Ranking 5 shapes of H₅⁴⁺

Shape I: Sites 1–5 are fixed at (0,0,0), (0,1,1), (1,1,0), (1,2,1) and (2,1,1), in units of 3.5/√2.
Shape II: Sites 1–5 are fixed at (0,0,0), (1,0,1), (1,1,2), (2,1,1) and (3,2,1), in units of 3.5/√2.
Shape III: Sites 1–5 are fixed in the xy plane at (0,0), (2,0), (2,2), (3,1) and (5,1), with x in units of 1.75 and y in units of 1.75√3.
Shape IV: Sites 1–5 are fixed at (0,1,0), (1,0,1), (2,1,0), (3,2,1) and (4,3,2), in units of 3.5/√3.
Shape V: Sites 1–5 are fixed in the xy plane at (0,1), (0,3), (1,0), (1,2) and (1,4), with x in units of 1.75 and y in units of 1.75√3.
Each site holds a proton. An electron in ℝ³ has H = −½Δ − Σ Zᵢ/rᵢ in atomic units, Zᵢ being the 5 charges and rᵢ its distances to them. How do I, II, III, IV and V rank by the ground energy E, and by E + U with the nuclear repulsion U?

Bounds are rounded outwards (lower ones down, upper ones up). Differences and the percentage come from the printed bounds.

First, each one's point group, its repulsion, and the upper bound from an atomic orbital exp(−Zᵢrᵢ) on the best site:
I (C₁): U = 7/3.5 + 1/√24.5 + 2/√36.75 is in [2.53194, 2.53195]. Site 3 feels the potential 4/3.5 ≈ 1.14, and gives E ≤ −1.63.
II (C₁): U = 5/3.5 + 3/√36.75 + 1/7 + 1/√85.75 is in [2.17429, 2.17430]. Site 4 feels the potential 3/3.5 + 1/6.06 ≈ 1.02, and gives E ≤ −1.51.
III (Cs): U = 4/3.5 + 4/√36.75 + 1/7 + 1/√85.75 is in [2.05353, 2.05354]. Site 4 is as in II.
IV (C₁): U = 4/3.5 + 1/√(49/3) + 1/√(98/3) + 1/√(134.75/3) + 1/7 + 1/√(232.75/3) + 1/√98 is in [2.07186, 2.07187]. Site 3 feels the potential 2/3.5 + 1/4.04 + 1/7 ≈ 0.962, and gives E ≤ −1.45.
V (C₂v): U = 4/3.5 + 3/√36.75 + 2/√85.75 + 1/√147 is in [1.93618, 1.93619]. Site 4 feels the potential 2/3.5 + 2/6.06 ≈ 0.901, and gives E ≤ −1.39.

By Lieb's monotonicity theorem, E can't fall if none of the 10 distances shrinks.
E(I) ≤ E(II): going from one to the other stretches R₁₃ from 3.5 to 6.06, R₁₅ from 6.06 to 9.26, R₂₅ from 4.95 to 7 and R₃₅ from 3.5 to 6.06.
E(I) ≤ E(III): going from one to the other stretches R₁₃ from 3.5 to 7, R₁₅ from 6.06 to 9.26, R₂₃ from 3.5 to 6.06, R₂₅ from 4.95 to 6.06 and R₃₅ from 3.5 to 6.06.
E(I) ≤ E(IV): going from one to the other stretches R₁₃ from 3.5 to 4.04, R₁₄ from 6.06 to 6.70, R₁₅ from 6.06 to 9.90, R₂₄ from 3.5 to 5.72, R₂₅ from 4.95 to 8.81 and R₃₅ from 3.5 to 7.
E(II) ≤ E(V): sending II's sites 1–5 to V's 3, 1, 4, 2, 5 stretches R₁₄ from 6.06 to 9.26, R₁₅ from 9.26 to 12.1, R₂₄ from 3.5 to 6.06 and R₂₅ from 7 to 9.26.

Write E = −k²/2. Relative to −½Δ + k²/2, each k/rᵢ has the eigenvalue 1/n on the nth shell of Sturmians (hydrogen orbitals with exponent k) about its site. Raising these to 1/(N+1) past shell N can only strengthen the attraction, and dropping them only weaken it, so finite matrices enclose E (Birman–Schwinger). The table has these enclosures, and how many of the 10 pairs they order.
N | I | II | III | IV | V | by E | by E+U | time
2 | [−2.74, −1.00] | [−2.74, −0.90] | [−2.74, −0.83] | [−2.74, −0.86] | [−2.73, −0.80] | 0 | 0 | 0.2 s
4 | [−1.86, −1.55] | [−1.79, −1.32] | [−1.75, −1.24] | [−1.76, −1.24] | [−1.73, −1.13] | 0 | 0 | 0.2 s
6 | [−1.774, −1.715] | [−1.65, −1.51] | [−1.60, −1.45] | [−1.59, −1.40] | [−1.54, −1.31] | 4 | 4 | 0.6 s
9 | [−1.757, −1.738] | [−1.617, −1.584] | [−1.559, −1.523] | [−1.539, −1.496] | [−1.473, −1.421] | 9 | 8 | 5.7 s

N = 9 leaves open III/IV in E, and II/IV, III/V in E + U. The ground state is invariant under its point group, and the same shells give a floor ρ under the second invariant level. So an invariant Gaussian trial function with variance σ² has Temple's E ≥ ⟨H⟩ − σ²/(ρ − ⟨H⟩).
II: 565 functions (21 s) give E ≤ ⟨H⟩ ≤ −1.604345 and σ² ≤ 2.72×10⁻⁵; with ρ = −1.46, E(II) ≥ −1.604345 − 2.72×10⁻⁵/0.144345 ≥ −1.60454.
III: 410 functions (17 s) give E ≤ ⟨H⟩ ≤ −1.545276 and σ² ≤ 2.08×10⁻⁵; with ρ = −1.41, E(III) ≥ −1.545276 − 2.08×10⁻⁵/0.135276 ≥ −1.54543.
IV: 565 functions (19 s) give E ≤ ⟨H⟩ ≤ −1.523450 and σ² ≤ 3.05×10⁻⁵; with ρ = −1.42, E(IV) ≥ −1.523450 − 3.05×10⁻⁵/0.10345 ≥ −1.52375.
V: 224 functions (10 s) give E ≤ ⟨H⟩ ≤ −1.453509 and σ² ≤ 1.84×10⁻⁵; with ρ = −1.31, E(V) ≥ −1.453509 − 1.84×10⁻⁵/0.143509 ≥ −1.45364.

With the best bounds above, the differences in E are II − I in [0.133, 0.153], III − II in [0.05891, 0.05927], IV − III in [0.02152, 0.02198] and V − IV in [0.06981, 0.07025]. So I < II < III < IV < V. The widest enclosure is 6.7% of the least difference between I and V, 0.28436. Despite a smaller U, III binds the electron better than IV. The differences in E + U are III − V in [0.02541, 0.02573], IV − III in [0.03984, 0.04032], II − IV in [0.02133, 0.02185] and I − II in [0.204, 0.225]. So V < III < IV < II < I.